Three electrons in a triple well, in one dimension

Three electrons (ħ = m = 1) move in the continuum on the whole line, in the potential v(x) = −5 exp(−(x + 2)²) − 6 exp(−x²) − 5.5 exp(−(x − 2)²). They have the softened Coulomb repulsion w(r) = 1/√(r² + 0.0625). E is the lowest doublet, and E′ the lowest quartet.

Bounds, including those on v, orbital energies and Onsager's cost, are rounded outwards (lower ones down, upper ones up). Gaps come from the printed numbers.

Cutting the line at ±6 with Neumann conditions can only lower E, and v ≥ −0.001 outside. With one, two or three electrons out there, their repulsion dropped and the rest bounded as below, the energy is at least −8.990 − 0.001 = −8.991, −5.077 − 2 × 0.001 = −5.079 or −3 × 0.001 = −0.003. So a lower bound for |x| < 6 holds on the whole line, up to −8.991.

Inside the cuts, orbitals 1 to 4 have energies of at least −5.077, −4.364, −3.912, −2.763. Dropping w gives E ≥ −2 × 5.077 − 4.364 = −14.518.

Onsager: w is positive definite, so the three electrons with countercharges 0.5, 0.8 and 0.6 at −2, 0 and 2 have energy ≥ 0, self-terms included. In place of their repulsion, v gains 0.5w(|x + 2|) + 0.8w(|x|) + 0.6w(|x − 2|), at a cost of ½(3 + 0.5² + 0.8² + 0.6²)w(0) + 0.88w(2) + 0.3w(4) ≤ 9.012. The new levels inside the cuts give E ≥ −2 × 2.798 − 2.396 − 9.012 = −17.004, worse than dropping w.

A preliminary trial state gives E ≤ −12.03. Bazley's inequality w ≥ P[P(w + c)⁻¹P]⁻¹P − c holds for any projection P and shift c > 0. If P keeps the orbital products with energy under the cutoff −12.03 + 3c, all others stay at or above −12.03, and a finite matrix gives the bound. Projected singly, the pairs in the orbitals (1,1,2), even or odd under exchange, would trade means for harmonic means:
pair | number | ⟨w⟩ | 1/⟨1/(w + 0.05)⟩ − 0.05
(1,1) even | 1 | 1.749 | 1.137
(1,2) odd | 1.5 | 0.907 − 0.302 ≈ 0.605 | 0.511
(1,2) even | 0.5 | 0.907 + 0.302 ≈ 1.209 | 0.753
First order is about −14.518 + 1.749 + 1.5 × 0.605 + 0.5 × 1.209 ≈ −11.257. The cutoff −11.88 keeps twelve doublets and gives −12.171. The best trial state's main configurations in the first eight orbitals have these uncertified weights.
orbitals | energy | in that matrix's lowest state | in the best trial state
(1,1,2) | −2 × 5.077 − 4.364 = −14.518 | 0.5370 | 0.4376
(1,2,3) | −5.077 − 4.364 − 3.912 = −13.353 | 0.3219 | 0.3939
(1,1,3) | −2 × 5.077 − 3.912 = −14.066 | 0.0780 | 0.0770
(1,1,4) | −2 × 5.077 − 2.763 = −12.917 | 0.0234 | 0.0255
(2,3,3) | −4.364 − 2 × 3.912 = −12.188 | 0.0181 | 0.0177
(1,3,4) | −5.077 − 3.912 − 2.763 = −11.752 | left out | 0.0126
(2,2,3) | −2 × 4.364 − 3.912 = −12.640 | 0.0123 | 0.0125
all others | – | 0.0093 | 0.0232

Rayleigh–Ritz with walls at ±6 gives upper bounds, and gaps are relative to w's effect, 2.48.
c | cutoff | Neumann states | lower | upper | gap | time
0.05 | −11.88 | 12 | −12.18 | −11.95 | 9.3% | 50 ms
0.7 | −9.93 | 31 | −12.080 | −12.019 | 2.5% | 60 ms
1.5 | −7.53 | 94 | −12.058 | −12.037 | 0.85% | 70 ms
3 | −3.03 | 363 | −12.0485 | −12.0408 | 0.31% | 0.31 s
5 | 2.97 | 1052 | −12.0452 | −12.0420 | 0.13% | 1.3 s
At the fixed cutoff −3.03, c = 0.15 gives −12.0608, c = 1.5 gives −12.0518, c = 3 gives −12.0485 and c = 3.3 gives only the omitted states' −3.03 − 3 × 3.3 = −12.93. Altogether −12.0452 ≤ E ≤ −12.0420.

The same method encloses the other state.
state | bound without w (inside the cuts) | main orbitals and weight | lower | upper | minus E
lowest quartet | −13.353 | (1,2,3), 96% | −11.82955 | −11.82914 | [0.21245, 0.21606]

Other repulsions give:
w | E | E′ − E
0.1/√(r² + 0.0625) | [−14.1985, −14.1973] | [1.00543, 1.00667]
0.25/√(r² + 0.0625) | [−13.7483, −13.7436] | [0.78744, 0.79230]
0.5/√(r² + 0.0625) | [−13.0813, −13.0718] | [0.49981, 0.50975]
1.5/√(r² + 0.0625) | [−11.2279, −11.2234] | [0.1081, 0.1139]